When does the finite-range well (1 − 3r²)² first bind in the s wave? Pointwise and averaged bounds

Take H = −∇² − g v(r) (ħ = 1, mass ½) in the continuum in three dimensions, with v(r) = (1 − 3r²)² for r < 1 and v = 0 beyond. Bound states with ℓ = 0 appear at g = g₁, g₂, …. Write the radial function at zero energy as f, and bound g₁ by iterating from f₀ = 1 − r/2. Compare the start 1 − r⁴/5, and the case of ℓ = 1.

Bounds are rounded outwards (lower ones down, upper ones up), and Temple's parameter ρ is rounded down. Errors and gaps come from the printed numbers.

Let h = Gf be the bounded solution of −h″ − 2h′/r = v f on r ≤ 1 with h′(1) = −h(1), which joins on to the radial function 1/r outside. G has a positive kernel and eigenvalues 1/gⱼ, so g₁ lies between the extremes of f/Gf for any positive f (Collatz–Wielandt). Put fₙ₊₁ = Gfₙ.

v f₀ = 1 − r/2 − 6r² + 3r³ + 9r⁴ − 9r⁵/2
f₁ = 61/210 − r²/6 + r³/24 + 3r⁴/10 − r⁵/10 − 3r⁶/14 + 9r⁷/112
f₀/f₁ has its minimum (1/2)/(389/1680) = 840/389 ≈ 2.1594 at r = 1, and has its maximum 1/(61/210) = 210/61 ≈ 3.4426 at r = 0. Indeed f₀ − (840/389)f₁ = (1 − r)²(290 + 191r + 372r² + 483r³ + 90r⁴ − 135r⁵)/778 ≥ 0.
v f₁ = 61/210 − 401r²/210 + r³/24 + 137r⁴/35 − 7r⁵/20 − 123r⁶/35 + 591r⁷/560 + 279r⁸/70 − 387r⁹/280 − 27r¹⁰/14 + 81r¹¹/112
f₂ = 74707/600600 − 61r²/1260 + 401r⁴/4200 − r⁵/720 − 137r⁶/1470 + r⁷/160 + 41r⁸/840 − 197r⁹/16800 − 279r¹⁰/7700 + 129r¹¹/12320 + 9r¹²/728 − 81r¹³/20384
f₁/f₂ has its minimum (389/1680)/(2593753/25225200) = 5840835/2593753 ≈ 2.2519 at r = 1, and has its maximum (61/210)/(74707/600600) = 174460/74707 ≈ 2.3353 at r = 0. Then f₃ is found in the same way, but not written out.

G is symmetric, so aᵢ₊ⱼ = ∫₀¹ r² v fᵢ fⱼ dr depends only on i + j, and each aₖ/aₖ₊₁ is a Rayleigh quotient above g₁.
a₀ = 1/3 − 1/4 − 23/20 + 1 + 15/14 − 9/8 + 1/4 = 109/840 ≈ 0.1297619
a₁ = 719783/12612600 ≈ 0.05706857, a₀/a₁ = 1636635/719783 ≈ 2.273789
a₂ ≈ 0.025271095, a₁/a₂ ≈ 2.258255
a₃ ≈ 0.011195146, a₂/a₃ ≈ 2.257326
a₄ ≈ 0.0049595969, a₃/a₄ ≈ 2.257269

Temple's inequality needs a number ρ ≤ g₂. Here Tr G = ∫₀¹ r v dr = 1/2 = 0.5, so g₁ ≤ a₁/a₂ ≤ 2.259 gives g₂ ≥ 1/(1/2 − 1/2.259) ≥ 17.4. With ρ = 17.4, g₁ ≥ (ρaₖ₊₁ − aₖ)/(ρaₖ₊₂ − aₖ₊₁) if the numerator is positive, and k = 0 gives about 0.863231/0.382648. The row for fₙ gives the extremes of fₙ₋₁/fₙ, and then Temple's lower and Rayleigh's upper bound from the unrounded moments up to a₂ₙ, each pair with its relative gap.

iterate | least ratio | greatest | gap/g₁ | Temple | Rayleigh | gap/g₁
f₁ | 2.159 | 3.45 | 57% | 2.2559 | 2.25826 | 0.10%
f₂ | 2.2518 | 2.336 | 3.7% | 2.2572609 | 2.2572694 | 0.00038%
f₃ | 2.25695 | 2.2623 | 0.24% | 2.257265659 | 2.257265692 | 1.5×10⁻⁶%

A validated node count gives 2.257265677 < g₁ < 2.257265678, and g₂ ≈ 36.71. Measured from the middle of that interval, the last step divided the least ratio's error by 17 and Rayleigh's by 260.

Starting instead from f₀ = 1 − r⁴/5:
v f₀ = 1 − 6r² + 44r⁴/5 + 6r⁶/5 − 9r⁸/5
f₁ = 131/300 − r²/6 + 3r⁴/10 − 22r⁶/105 − r⁸/60 + 9r¹⁰/550
f₀/f₁ has its minimum (4/5)/(416/1155) = 231/104 ≈ 2.2212 at r = 1, and has an interior maximum just below 2.41 at r ≈ 0.53. Indeed f₀ − (231/104)f₁ = (1 − r²)²(313 + 4476r² − 371r⁴ − 378r⁶)/10400 ≥ 0.
v f₁ = 131/300 − 209r²/75 + 523r⁴/100 − 737r⁶/210 + 331r⁸/84 − 3406r¹⁰/1925 − 273r¹²/1100 + 81r¹⁴/550
f₂ = 7123/36960 − 131r²/1800 + 209r⁴/1500 − 523r⁶/4200 + 737r⁸/15120 − 331r¹⁰/9240 + 131r¹²/11550 + 13r¹⁴/11000 − 81r¹⁶/149600
f₁/f₂ has its minimum (416/1155)/(705344/4417875) = 49725/22042 ≈ 2.2559 at r = 1, and has its maximum (131/300)/(7123/36960) = 80696/35615 ≈ 2.2658 at r = 0.
a₀ = 1/3 − 6/5 + 43/35 + 4/15 − 89/275 − 6/325 + 3/125 = 38848/125125 ≈ 0.3104735
a₁ ≈ 0.1374944, a₀/a₁ = 5293647/2344312 ≈ 2.258081
a₂ ≈ 0.06091108, a₁/a₂ ≈ 2.257297
So a₁/a₂ gives g₁ ≤ 2.257298, an error of 0.0014% instead of 0.044%, and f₁/f₂ lies between 2.2559 and 2.2658, a gap of 0.44% instead of 3.7%.

For ℓ = 1, the radial function is r f, −h″ − 4h′/r = v f with h′(1) = −3h(1), and aᵢ₊ⱼ = ∫₀¹ r⁴ v fᵢ fⱼ dr. From f₀ = 1 − 3r/4:
v f₀ = 1 − 3r/4 − 6r² + 9r³/2 + 9r⁴ − 27r⁵/4
f₁ = 13/210 − r²/10 + r³/24 + 3r⁴/14 − 9r⁵/80 − r⁶/6 + 27r⁷/280
f₀/f₁ has its minimum (1/4)/(59/1680) = 420/59 ≈ 7.1186 at r = 1, and has its maximum 1/(13/210) = 210/13 ≈ 16.154 at r = 0. Indeed f₀ − (420/59)f₁ = (1 − r)²(132 + 87r + 210r² + 263r³ − 44r⁴ − 162r⁵)/236 ≥ 0.
v f₁ = 13/210 − 33r²/70 + r³/24 + 48r⁴/35 − 29r⁵/80 − 247r⁶/105 + 321r⁷/280 + 41r⁸/14 − 891r⁹/560 − 3r¹⁰/2 + 243r¹¹/280
f₂ = 47/6552 − 13r²/2100 + 33r⁴/1960 − r⁵/960 − 8r⁶/315 + 29r⁷/5600 + 247r⁸/9240 − 107r⁹/10080 − 41r¹⁰/1820 + 81r¹¹/7840 + r¹²/120 − 243r¹³/58240
f₁/f₂ has its minimum (59/1680)/(936631/201801600) = 7087080/936631 ≈ 7.5666 at r = 1, and has its maximum (13/210)/(47/6552) = 2028/235 ≈ 8.6298 at r = 0.
a₀ = 1/5 − 1/4 − 87/112 + 9/8 + 5/8 − 27/20 + 81/176 = 103/3080 ≈ 0.03344156
a₁ = 135451/31187520 ≈ 0.004343115, a₀/a₁ = 11472552/1489961 ≈ 7.699901
a₂ ≈ 0.00057003063, a₁/a₂ ≈ 7.619091
a₃ ≈ 0.000074878210, a₂/a₃ ≈ 7.612771
a₄ ≈ 9.8365328×10⁻⁶, a₃/a₄ ≈ 7.612256
Tr G = 1/6 ≈ 0.16667 and g₁ ≤ a₁/a₂ ≤ 7.62 allow ρ = 28.2. Temple's quotient at f₂ is about 0.001541535/0.0002025120, so the moments give 7.61206 ≤ g₁ ≤ 7.612257, while f₁/f₂ lies between 7.566 and 8.63. These gaps are 0.0026% and 14% of the node count's g₁ ≈ 7.6122.